Enclosing the natural occupation numbers of triplet BeGe

BeGe has a bond of 2.17 Å, with z pointing from Be to Ge. Ĥ is the Coulomb Hamiltonian of 6 electrons (30 more are frozen) in 8 orbitals: 8σ² 9σ² 4π² of Hartree–Fock (ROHF) in cc-pVTZ, and the 4 virtual combinations closest to the ANO-RCC-MB space. Its rounded integrals define a finite-basis problem, not the continuum one. Energies are in mEh, with totals counted from E(ROHF) = −2089.944 Eh. The spin-averaged Fock levels are 8σ −586 (72% on Ge), 9σ −316 (56% on Ge), 4π −113 (77% on Ge), 10σ −0.1 (73% on Be), 5π 127 (77% on Be) and 11σ 365 (54% on Be). Percentages are uncertified weights of orbitals on atoms and, below, of vectors in excitations i → a of the ROHF determinant (only the largest are listed).

ψ is the lowest of 384 ³A₂ states (in C₂v), and n₁ ≥ … ≥ n₈ are the eigenvalues of its spin-summed one-electron density matrix. Given sharp floors L under its energy and β under the next level, bound them from the energies E and occupations of trial states φ: configuration interaction truncated by excitation rank. Bounds are rounded outwards. Widths are taken from the printed bounds; other table entries, intermediate steps and diagnostics use unrounded values.

As an exception, sums of occupations come from their rounded bounds. The margin (±) from Weyl's inequality is rounded up.

The second ³A₂ level (79% 9σ → 10σ), rounded down, is β = 15. A verified Cholesky factorization of Ĥ − β plus a rank-one term proves that only ψ lies below it (this step needs the whole matrix, and is not timed below). A converged Temple bound gives L ≈ −62.7973. By Eckart, the angle between φ and ψ has sin²θ ≤ (E − L)/(β − L). Half of any orbital's occupation is a probability, sin²α, and no measurement separates two states by more than their angle, so α moves by at most θ. By min–max this holds for each n_k.

CISD lies 4.4625 above L, so θ ≤ arcsin √(4.4625/77.797) ≈ 0.2419. Its n₅ = 0.1404 has α = 0.2682, so ψ's lies between 2 sin²(0.2682 − θ) and 2 sin²(0.2682 + θ), in [0.001, 0.477]. Its n₂ = 1.8229 has α = 1.2686, so ψ's lies between 2 sin²(1.2686 − θ) and 2 sin²(1.2686 + θ), in [1.464, 1.993]. Weyl's inequality with the trace distance gives only n₅ = 0.1404 ± 0.480, which does not even prove it positive. The last column divides by the uncertified true n₅ = 0.169.
φ | dimension | ms to find φ | E − L | θ ≤ | true θ (uncertified) | n₂ of φ | of ψ | n₅ of φ | of ψ | width/n₅
ROHF | 1 | <0.1 | 62.8 | 1.12 | 0.41 | 2 | [0.385, 2] | 0 | [0, 1.615] | 9.6
CIS | 15 | 0.4 | 60.2 | 1.08 | 0.38 | 1.9743 | [0.278, 2] | 0.0257 | [0, 1.722] | 10
CISD | 85 | 1 | 4.46 | 0.242 | 0.077 | 1.8229 | [1.464, 1.993] | 0.1404 | [0.001, 0.477] | 2.8
CISDT | 227 | 5 | 1.30 | 0.130 | 0.038 | 1.7990 | [1.618, 1.927] | 0.1632 | [0.050, 0.332] | 1.7
CISDTQ | 349 | 10 | 0.0602 | 0.0279 | 0.0063 | 1.7924 | [1.757, 1.826] | 0.1689 | [0.139, 0.202] | 0.37
CISDTQ5 | 383 | 12 | 0.000145 | 0.00137 | 0.00025 | 1.7920 | [1.7903, 1.7937] | 0.1694 | [0.1678, 0.1709] | 0.018

With CISDTQ5's θ ≤ 0.00137:
occupation | φ's natural orbital | in φ | α | in ψ
n₁ | 100% 8σ | 1.9751 | 1.4589 | [1.9744, 1.9757]
n₂ | 99% 9σ | 1.7920 | 1.2424 | [1.7903, 1.7937]
n₃, n₄ | 100% 4π | 0.9833 | 0.7771 | [0.9806, 0.9861]
n₅ | 99% 10σ | 0.1694 | 0.2953 | [0.1678, 0.1709]
n₆, n₇ | 100% 5π | 0.0406 | 0.1430 | [0.0398, 0.0414]
n₈ | 100% 11σ | 0.0157 | 0.0886 | [0.01517, 0.01614]

The weak occupations, from n₅ on, add up to [0.2625, 0.2699], while 6 less the others gives [0.258, 0.275]. Between 0.02 and 1.98, a common rule for choosing active orbitals, lie n₁ to n₇, and provably no others. Lowering L by 0.1 would widen n₅ to [0.131, 0.212], by 1 to [0.065, 0.316] and by 10 to [0, 0.713].

Varying Be–Ge, with new orbitals, CISDTQ5 gives:
Be–Ge | E − L | β − L | θ ≤ | n₂ of φ | of ψ | n₅ of φ | of ψ
1.90 Å | 5.21×10⁻⁵ | 77 | 0.000823 | 1.8123 (9σ) | [1.8113, 1.8133] | 0.1571 (10σ) | [0.1562, 0.1581]
2.17 Å | 0.000145 | 78 | 0.00137 | 1.7920 (9σ) | [1.7903, 1.7937] | 0.1694 (10σ) | [0.1678, 0.1709]
2.50 Å | 0.000271 | 81 | 0.00183 | 1.7795 (9σ) | [1.7771, 1.7818] | 0.1622 (10σ) | [0.1601, 0.1642]
2.90 Å | 9.74×10⁻⁵ | 89 | 0.00105 | 1.7904 (9σ) | [1.7891, 1.7917] | 0.1182 (10σ) | [0.1172, 0.1192]

So n₅ is higher at 2.17 Å than at any other value shown.